Barta's bound for the Heisenberg model on a 14-site fragment of the square lattice

For 14 spins 1/2, H = Σ Sᵢ·Sⱼ over 19 bonds: 1–2, 1–3, 2–4, 3–4, 3–5, 4–6, 5–6, 5–7, 6–8, 7–8, 7–9, 8–10, 9–10, 9–11, 10–12, 11–12, 11–13, 12–14, 13–14. Bound the lowest energy E with total Sᶻ = 0, and the step from E to the lowest energy with Sᶻ = 1.

Bounds are rounded outwards (lower ones down, upper ones up) unless marked “about”. Errors and the step's range come from the printed bounds.

Rotating the sublattice {1,4,5,8,9,12,13} by π about z (Marshall) makes every exchange element −1/2, so E ≥ min Hψ/ψ for any ψ > 0 on the 3432 configurations with 7 spins down. By Lieb–Mattis the ground state has spin (7 − 7)/2 = 0, so E is its energy. If a counts antiparallel bonds, ψ = 1 has Hψ/ψ = 4.75 − a. As a is at most 19 and averages 19×2×7×7/(14×13) = 133/13, −14.25 ≤ E ≤ −5.480.

Take ψ = tᵃ with t = 1.32. Exchanging an antiparallel bond's spins adds −½t^(the change in a) to the diagonal energy. The worst configuration at each a:
a | configurations | down spins of the worst | Hψ/ψ
19 | 2 | {1,4,5,8,9,12,13} | −4.75 − ½(2t⁻² + 4t⁻³ + 13t⁻⁴) ≥ −8.335
17 | 12 | {2,3,5,8,9,12,13} | −3.75 − ½(2 + 2t⁻¹ + 4t⁻² + 2t⁻³ + 7t⁻⁴) ≥ −8.244
16 | 8 | {1,4,5,8,9,11,12} | −3.25 − ½(t³ + t + 4t⁻² + 2t⁻³ + 8t⁻⁴) ≥ −7.961
15 | 66 | {1,4,6,8,9,12,13} | −2.75 − ½(t⁴ + 2 + 2t⁻¹ + 4t⁻² + 2t⁻³ + 4t⁻⁴) ≥ −8.267
14 | 104 | {2,3,6,7,9,11,12} | −2.25 − ½(t³ + t² + t + 2 + 3t⁻² + 2t⁻³ + 4t⁻⁴) ≥ −7.886
13 | 280 | {2,3,5,7,10,12,13} | −1.75 − ½(t⁴ + 6 + 4t⁻¹ + 2t⁻²) ≥ −8.358
12 | 400 | {1,4,5,6,9,11,12} | −1.25 − ½(t⁴ + t³ + t + 4 + t⁻¹ + 3t⁻² + t⁻³) ≥ −8.036
11 | 610 | {1,4,6,8,10,12,13} | −0.75 − ½(3t⁴ + 2 + 4t⁻¹ + 2t⁻²) ≥ −8.394
10 | 720 | {2,3,5,7,9,11,12} | −0.25 − ½(2t⁴ + t³ + t² + t + 2 + 2t⁻¹ + t⁻²) ≥ −8.012
9 | 560 | {2,3,5,7,9,11,13} | 0.25 − ½(4t⁴ + t² + 1 + 2t⁻¹ + t⁻²) ≥ −8.238
8 | 384 | {1,3,5,7,9,11,12} | 0.75 − ½(3t⁴ + t³ + 2t² + t + 1) ≥ −7.857
7 | 182 | {1,3,5,7,9,11,13} | 1.25 − ½(5t⁴ + 2t²) ≥ −8.083
6 | 56 | {1,3,5,7,8,9,10} | 1.75 − ½(3t⁴ + 3t²) ≥ −5.418
5 | 36 | {3,5…10} | 2.25 − ½(2t⁴ + t² + t + 1) ≥ −2.818
4 | 8 | {1,3…8} | 2.75 − ½(2t⁴ + t + 1) ≥ −1.446
3 | 4 | {1…7} | 3.25 − ½(2t² + 1) ≥ 1.007
So E ≥ −8.394. Raising t worsens the row a = 11, and lowering it a = 19. Numerically, those values of a hold 7.2% and 11% of the true state's weight.

For comparison, H is the sum of the stars of 2 and 3 bonds around {1,4,5,8,9,12,13}, with the minima −(2 + 2)/4 and −(3 + 2)/4, so E ≥ −2×1 − 5×1.25 = −8.25.

The eigenvector certifies −7.75933 ≤ E ≤ −7.75932. Barta's and Rayleigh's bounds, each optimized, with parameters counted after symmetry and errors relative to that upper end:
  tᵃ (1 parameter): −8.361 (7.8%) and −7.331 (5.5%)
  a factor per bond (7 parameters): −8.169 (5.3%) and −7.401 (4.6%)
  + pairs at distance 2 (13 parameters): −8.086 (4.2%) and −7.639 (1.6%)
  + all pairs (24 parameters, 0.2 s): −7.939 (2.3%) and −7.7516 (0.099%)
Rayleigh's best t is about 1.474, and at its unrounded value Barta's bound is about −12.7.

With 6 spins down, such functions give [−7.412, −7.08]. So by them alone the singlet–triplet gap lies between −7.412 + 7.7516 = 0.3396 and −7.08 + 7.939 = 0.859. That sector's eigenvector certifies [−7.10734, −7.10733], and the two eigenvectors narrow the difference to [0.65198, 0.652].